Band minimum with Rashba spin–orbit coupling, in a hexagonal lattice with plane group p3

A spin-½ particle in the infinite plane has H = p² + 0.6 p₁σy − 0.6 p₂σx + V, where p₁ and p₂ are the components of −i∇ along ∇x and across it (on the side of ∇y), and

V = 0.1 C₁ + 0.2 C₂ + 0.1 C₃ + 0.1 C₄
C₁ = cos x + cos y + cos(x − y)
C₂ = sin x − sin y − sin(x − y)
C₃ = sin(2x − y) − sin(x − 2y) − sin(x + y)
C₄ = cos 2x + cos 2y + cos(2x − 2y)

The coordinates are the phases bᵢ·r of the cell's reciprocal basis, so ∇² = ∂x² + ∂x∂y + ∂y², with energies in units of ħ²b₁²/2m. Reciprocal vectors G = (h, j) have integer entries, and |G|² = h² + hj + j². Bound its least energy E₁ over all Bloch vectors.

Bounds are rounded outwards (lower ones down, upper ones up), and squared distances are rounded up. Percentages come from the printed numbers.

Term by term V ≥ −(0.1×3 + 0.2×3 + 0.1×3 + 0.1×3) = −1.5, and subdividing the cell proves V ≥ v = −0.82. First bound E₀, the least energy of p² + V, whose eigenfunction is positive and so fully symmetric.

function | t = p² | mean square
f₁ = 1 | 0 | 1
f₂ = cos x + cos y + cos(x − y) | 1 | 3/2
f₃ = sin x − sin y − sin(x − y) | 1 | 3/2
f₄ = cos(2x − y) + cos(x − 2y) + cos(x + y) | 3 | 3/2
f₅ = sin(2x − y) − sin(x − 2y) − sin(x + y) | 3 | 3/2
f₆ = cos 2x + cos 2y + cos(2x − 2y) | 4 | 3/2
f₇ = sin 2x − sin 2y − sin(2x − 2y) | 4 | 3/2
f₈ = cos(3x − y) + cos(2x − 3y) + cos(x + 2y) | 7 | 3/2
f₉ = sin(3x − y) − sin(2x − 3y) − sin(x + 2y) | 7 | 3/2
f₁₀ = cos(3x − 2y) + cos(2x + y) + cos(x − 3y) | 7 | 3/2
f₁₁ = sin(3x − 2y) − sin(2x + y) − sin(x − 3y) | 7 | 3/2
f₁₂ = sin 3x − sin 3y − sin(3x − 3y) | 9 | 3/2

C₁f₁ = f₂
C₂f₁ = f₃
C₃f₁ = f₅
C₄f₁ = f₆
Vf₁ = 0.1 f₂ + 0.2 f₃ + 0.1 f₅ + 0.1 f₆
C₁f₃ = −f₃ + (1/2) f₇
C₂f₃ = (3/2) f₁ − f₂ + f₄ − (1/2) f₆
C₃f₃ = −(1/2) f₈ + (1/2) f₁₀
C₄f₃ = −(1/2) f₃ − (1/2) f₉ + (1/2) f₁₁ + (1/2) f₁₂
Vf₃ = 0.3 f₁ − 0.2 f₂ − 0.15 f₃ + 0.2 f₄ − 0.1 f₆ + 0.05 f₇ − 0.05 f₈ − 0.05 f₉ + 0.05 f₁₀ + 0.05 f₁₁ + 0.05 f₁₂

Orthogonal to f₁ and f₃, p² + V ≥ t + v ≥ 1 − 0.82 = 0.18. So E = −0.17 is a lower bound if the Schur complement of p² + V − E on f₁ and f₃ is nonnegative. Each other function lowers that by at most the product of its couplings over t + v − E, which leaves [[a, b], [b, c]], with
a = 0.17 − 0.015/0.35 − 0.015/2.35 − 0.015/3.35 ≥ 0.1162
c = 1.53 − 0.06/0.35 − 0.06/2.35 − 0.01875/3.35 − 0.015/6.35 − 0.00375/8.35 ≥ 1.3246
|b| = |0.3 + 0.03/0.35 + 0.015/3.35| ≤ 0.3902
As a > 0 and ac ≥ b², E₀ ≥ −0.17. From above, f₁ + u f₃ has energy (0.6 u + 1.275 u²)/(1 + 1.5 u²), and u = −0.22 gives E₀ ≤ −0.065. More functions give −0.1011 ≤ E₀ ≤ −0.1010.

Without V the least energy is min [p² − 0.6 |p|] = −0.09, so E₁ ≥ −0.910. Multiplying the minimizing spinor plane wave by that eigenfunction gives E₁ ≤ E₀ − 0.09 ≤ −0.191. Completing squares, H = (p₁ + 0.3σy)² + (p₂ − 0.3σx)² − 0.18 + V. A gauge field, even a matrix one, can't bring the kinetic energy below that of the spinor's modulus, so this diamagnetic inequality gives E₁ ≥ E₀ − 0.18 ≥ −0.282. Or give a share s of p² to the spin terms and the rest to V, and add the two parts' least energies. These rows include the best of s = 0.1, 0.2, …, 0.9:

s | spin part ≥ | lattice part ≥ | E₁ ≥
0.3 | −0.300 | −0.149 | −0.449
0.5 | −0.180 | −0.208 | −0.388
0.7 | −0.129 | −0.310 | −0.439

V's symmetries, with the spin turned to match, and time reversal leave 1/6 of the zone, a triangle with corners Γ = (0, 0), K′ = (2/3, −1/3) and K = (1/3, 1/3). Keep 74 spinor waves, and use H ≥ p² − 0.6 |p| − 0.82 on the rest, with |p| ≥ |G| − max |k|, in a Schur complement at energy 0.4, to get a lower matrix. Cut the domain into cells, and let μ be the lower matrix's least eigenvalue at k, which is at most the lowest band there. For any point c, μ − |k − c|² is concave in k, so its least value at the corners bounds the whole cell. With rounded entries, eight triangles give E₁ ≥ −0.236:

corners | μ there | c | squared distance to c | least difference
Γ, (1/6, −1/12), (1/6, 1/6) | −0.157, −0.197, −0.215 | (0.17, 0.08) | 0.049, 0.028, 0.008 | −0.225
(1/6, −1/12), (1/3, −1/6), (1/6, 1/6) | −0.197, −0.215, −0.215 | (0.25, 0) | 0.021, 0.021, 0.021 | −0.236
(1/6, 1/6), (1/4, 0), (1/3, 1/12) | −0.215, −0.212, −0.212 | (0.24, 0.1) | 0.005, 0.010, 0.008 | −0.222
(1/6, 1/6), (1/3, 1/12), K | −0.215, −0.212, −0.192 | (0.24, 0.22) | 0.013, 0.015, 0.033 | −0.228
(1/4, 0), (1/3, −1/6), (1/3, 1/12) | −0.212, −0.215, −0.212 | (0.33, −0.05) | 0.005, 0.014, 0.019 | −0.231
(1/3, −1/6), (1/2, 0), (1/3, 1/12) | −0.215, −0.190, −0.212 | (0.33, −0.05) | 0.014, 0.040, 0.019 | −0.231
(1/3, −1/6), K′, (1/2, 0) | −0.215, −0.192, −0.190 | (0.45, −0.17) | 0.014, 0.039, 0.040 | −0.231
(1/3, 1/12), (1/2, 0), K | −0.212, −0.190, −0.192 | (0.33, 0.17) | 0.008, 0.029, 0.028 | −0.220

Ritz's value at (3/8, −3/16), found by the bisection below, gives E₁ ≤ −0.215100. The slack is the distance to the best upper bound, as a share of E₀ − E₁ ≈ 0.114. Now bisect the worst cell repeatedly, each half keeping its parent's bound if that is better. Here the corner values and distances aren't rounded.

method | E₁ ≥ | slack | time
diamagnetic | −0.282 | 59% | –
sharing, s = 0.5 | −0.388 | 152% | –
one triangle | −0.293 | 68% | 6 ms
eight triangles | −0.236 | 18% | 67 ms
30 triangles | −0.2183 | 2.8% | 0.3 s
120 triangles | −0.215159 | 0.052% | 1.0 s

So −0.215159 ≤ E₁ ≤ −0.215100. At Γ the band is at least −0.157, so the minimum isn't there. The spin terms gain between 1.26 and 1.27 times what they do without V. At other couplings:

spin–orbit terms times | E₀ − E₁ | without V | a near-best k
0.5 | [0.027, 0.028] | 0.023 | (0.17, −0.06)
1 | [0.114, 0.115] | 0.090 | (0.38, −0.19)
1.5 | [0.268, 0.270] | 0.203 | (0.67, −0.33)